Is there a gap in a qutrit chain with the moves 010 ↔ 100, 012 ↔ 102 and 120 ↔ 210?

Each site of an infinite chain has the states |0⟩, |1⟩, |2⟩, and H = Σhᵢ, where hᵢ acts on 3 consecutive sites as 3P₁ + P₂ + P₃ + P₄, with orthogonal projectors on
P₁: |010⟩ − |100⟩
P₂: 3|012⟩ − 2|102⟩
P₃: |120⟩ − 3|210⟩
P₄: |211⟩
Bound Δ, the infimum of the positive spectrum over all finite defects and domain walls between zero-energy states.

Lower bounds on the levels εₘ are rounded down.

The moves conserve the counts N(1) and N(2). Up to period 3, the repeating patterns on which no term acts are 0, 1, 2, 02, 12, 002, 011, 022 and 122.

On 4 sites, h₁+h₂ splits the strings on which it acts into connected classes. Those with the lowest nonzero levels are:
0012 0102 1002: [[18,−12,0], [−12,47,−39], [0,−39,39]]/26, characteristic polynomial x(13x² − 52x + 33), eigenvalues 0, (26 − √247)/13, (26 + √247)/13
0120 0210 1020: [[103,−39,−60], [−39,117,0], [−60,0,40]]/130, characteristic polynomial x(130x² − 260x + 121), eigenvalues 0, 0.737, 1.26
0121 1021 (and 5 more with this spectrum): [[9,−6], [−6,4]]/13, eigenvalues 0, 1
1200 2010 2100: [[1,0,−3], [0,15,−15], [−3,−15,24]]/10, characteristic polynomial x(20x² − 80x + 33), eigenvalues 0, (20 − √235)/10, (20 + √235)/10
1202 2012 2102: [[13,0,−39], [0,90,−60], [−39,−60,157]]/130, characteristic polynomial x(65x² − 130x + 47), eigenvalues 0, (65 − 3√130)/65, (65 + 3√130)/65

On 5 sites, h₁+h₂+h₃ has these lowest classes:
01012 01102 10012 10102 11002: [[57,−12,−39,0,0], [−12,8,0,0,0], [−39,0,57,−12,0], [0,0,−12,47,−39], [0,0,0,−39,39]]/26, characteristic polynomial x(169x⁴ − 1352x³ + 3289x² − 2340x + 315), eigenvalues 0, 0.174, 0.902, 3.10, 3.83
01120 01210 10120 10210 11020: [[13,−39,0,0,0], [−39,207,0,−60,0], [0,0,103,−39,−60], [0,−60,−39,157,0], [0,0,−60,0,40]]/130, characteristic polynomial x(16900x⁴ − 67600x³ + 85020x² − 34840x + 1249), eigenvalues 0, 0.0395, 0.784, 1.22, 1.96
11200 12010 12100 21010 21100: [[1,0,−3,0,0], [0,16,−15,−3,0], [−3,−15,24,0,0], [0,−3,0,24,−15], [0,0,0,−15,25]]/10, characteristic polynomial (x − 1)(400x⁴ − 3200x³ + 7060x² − 2640x + 9), eigenvalues 0.00344, 0.463, 1, 3.54, …
11202 12012 12102 21012 21102: [[13,0,−39,0,0], [0,103,−60,−39,0], [−39,−60,157,0,0], [0,−39,0,207,−60], [0,0,0,−60,170]]/130, characteristic polynomial (x − 1)(4225x⁴ − 16900x³ + 19955x² − 6110x + 9), eigenvalues 0.00148, 0.471, 1, 1.53, …

Lower bounds. Let εₘ be the least nonzero level of m consecutive terms with open ends. Terms more than 2 apart commute, so their products are ≥ 0, and ‖h‖ ≤ 3. Squaring the block and adding its translates, as Knabe did, then gives Δ ≥ (mεₘ − 2² × 3)/(m − 2), which no length below makes positive. A semidefinite program also looks for a γ for which H² − γH splits into positive m-term pieces and positive distant products, so Δ ≥ γ.
m | largest matrix | εₘ ≥ | in the class of | unknowns in the program | γ | seconds
3 | 5 | 0.00148 | 11202 | 29 | fails (≈ −1.9) | 0.05
4 | 9 | 0.000198 | 011202 | 180 | fails (≈ −1.3) | 0.1
5 | 14 | 0.00008 | 0011202 | – | not run | 0.1
6 | 28 | 0.00004 | 00011202 | – | not run | 0.3

Upper bounds. H maps a finite defect in such patterns only to other shapes and positions of it, and any positive level among these is at least Δ (z is the Bloch phase per step, tried at ±1). A search of hundreds of defects for low levels gave these examples:
- …111 00 111… and …111 010 111… form a closed class, which stays in place. On it 2H = [[3,−3], [−3,3]]. Here there is 1 zero mode, and the next level is 3.
- …222 111… cannot move. On it H = 1.
- …000 1 000… only hops, in steps of 1. On it 2H = 6 − 3z − 3z⁻¹. Its rank is 0 at z = 1 but 1 at z = −1. So a band rises continuously from zero, as about 1.5 times the squared change in wave number.

Hence Δ = 0, and no block of any length could give a positive bound.